(s + d)⊗h pseudo-Jahn–Teller model: bounds on ⟨σz⟩

A level |s⟩ (σz = −1) and five degenerate levels |i⟩ (σz = +1) are mixed by five degenerate vibrations aᵢ. Their number of quanta, N = Σaᵢ†aᵢ, has no cut-off, and in units of one quantum
H = N + 0.5σz + 1.5Σᵢ(|s⟩⟨i| + |i⟩⟨s|)(aᵢ + aᵢ†).
Enclose ⟨σz⟩ in the lowest of the states that H connects to |s⟩ with no quanta.

Bounds are rounded outwards (lower ones down, upper ones up), and pivots are rounded down. Widths come from the printed numbers.

Rotations and reflections leave one state for each N: (Σaᵢ†²)ʲ on the starting state for N = 2j, and Σaᵢ†|i⟩⟨s| on that for N = 2j+1. Raising an |s⟩ state gives Σaᵢaᵢ† = N + 5 as the squared norm, and lowering it gives N. In this chain d(n) = ⟨n|H|n⟩ and β(n) = ⟨n−1|H|n⟩², counting sites from 0.
d(2j) = 2j − 0.5, β(2j) = 2.25(2j).
d(2j+1) = (2j+1) + 0.5 = 2j + 1.5, β(2j+1) = 2.25(2j+5).
Thus d = −0.5, 1.5, 1.5, 3.5, 3.5, 5.5, 5.5, 7.5, … and β = 0, 11.25, 4.5, 15.75, 9, 20.25, 13.5, 24.75, ….

The lowest state is a trial state for H + εσz, whose lowest level therefore obeys E(ε) ≤ E(0) + ε⟨σz⟩. So E(0) is needed from above, and E(±ε) from below. The state ψ = (100, −99, 89, −66, 44, −27, 15, −8, 4, −2) has Σψ² = 35052 and Σdψ² = −5000 + 14701.5 + 11881.5 + 15246 + 6776 + 4009.5 + 1237.5 + 480 + 120 + 38 = 49490, and the links subtract 2(9900√11.25 + 8811√4.5 + 5874√15.75 + 2904√9 + 1188√20.25 + 405√13.5 + 120√24.75 + 32√18 + 8√29.25) ≥ 183060.7, so ⟨H⟩ ≤ (49490 − 183060.7)/35052 ≤ −3.8106. Its own value of σz, (−10000 + 9801 − 7921 + 4356 − 1936 + 729 − 225 + 64 − 16 + 4)/35052 ≈ −0.147, is no bound.

For ε = 0.05, d(2j) = 2j − 0.55 and d(2j+1) = 2j + 1.55. For any weight q > 0, a link can lower the energy by at most qψ(n)² + (β/q)ψ(n−1)², by a completed square. So H ≥ diag R, with R(n) = d(n) − q(n) − β(n+1)/q(n+1) and q(0) = 0. The weights q(2j) = 0.9(2j) and q(2j+1) = 0.75(2j+5) give
R(2j) = 2j − 0.55 − 0.9(2j) − 3 = 0.2j − 3.55,
R(2j+1) = 2j + 1.55 − 0.75(2j+5) − 2.5 = 0.5j − 4.7.
Beyond site 9, R(n) ≥ R(10) = −2.55 ≥ x = −3.8187, so there the pivots of H − x, eliminated inwards by p(n) = d(n) − x − β(n+1)/p(n+1), are at least q(n). From q(10) = 9, rounding down:
p(9): 13.3687 − 22.5/9 → 10.8687
p(8): 11.2687 − 29.25/10.8687 → 8.5774
p(7): 11.3687 − 18/8.5774 → 9.2701
p(6): 9.2687 − 24.75/9.2701 → 6.5988
p(5): 9.3687 − 13.5/6.5988 → 7.3228
p(4): 7.2687 − 20.25/7.3228 → 4.5033
p(3): 7.3687 − 9/4.5033 → 5.3701
p(2): 5.2687 − 15.75/5.3701 → 2.3357
p(1): 5.3687 − 4.5/2.3357 → 3.442
p(0): 3.2687 − 11.25/3.442 → 0.0002
All are positive, so E(0.05) ≥ −3.8187.

For ε = −0.05, d(2j) = 2j − 0.45 and d(2j+1) = 2j + 1.45. The same q gives R(2j) = 0.2j − 3.45 and R(2j+1) = 0.5j − 4.8. Beyond site 9, R(n) ≥ R(10) = −2.45 ≥ x = −3.804, and from q(10) = 9:
p(9): 13.254 − 22.5/9 → 10.754
p(8): 11.354 − 29.25/10.754 → 8.634
p(7): 11.254 − 18/8.634 → 9.1692
p(6): 9.354 − 24.75/9.1692 → 6.6547
p(5): 9.254 − 13.5/6.6547 → 7.2253
p(4): 7.354 − 20.25/7.2253 → 4.5513
p(3): 7.254 − 9/4.5513 → 5.2765
p(2): 5.354 − 15.75/5.2765 → 2.369
p(1): 5.254 − 4.5/2.369 → 3.3544
p(0): 3.354 − 11.25/3.3544 → 0.0001
So E(−0.05) ≥ −3.804.

Hence ⟨σz⟩ ≥ (−3.8187 + 3.8106)/0.05 = −0.162 and ⟨σz⟩ ≤ (−3.8106 + 3.804)/0.05 = −0.132. With more digits in the energies:
last site kept | ε | lower | upper | width/range of σz
4 | ±0.1 | −1.18 | 1.25 | 1.2
4 | ±0.01 | −10.1 | 9.8 | 10
4 | ±0.001 | −100 | 99 | 100
9 | ±0.1 | −0.159 | −0.134 | 0.013
9 | ±0.01 | −0.170 | −0.124 | 0.023
9 | ±0.001 | −0.37 | 0.07 | 0.22
16 | ±0.1 | −0.157 | −0.136 | 0.011
16 | ±0.01 | −0.1478 | −0.1457 | 0.0011
16 | ±0.001 | −0.14682 | −0.14661 | 1.1e-4

The curvature −E″(0) ≈ 0.20 adds about 0.20|ε| to the width at small ε, while errors in the energies are divided by |ε|. From the row with last site 16 and ε = ±0.001, −0.14682 ≤ ⟨σz⟩ ≤ −0.14661.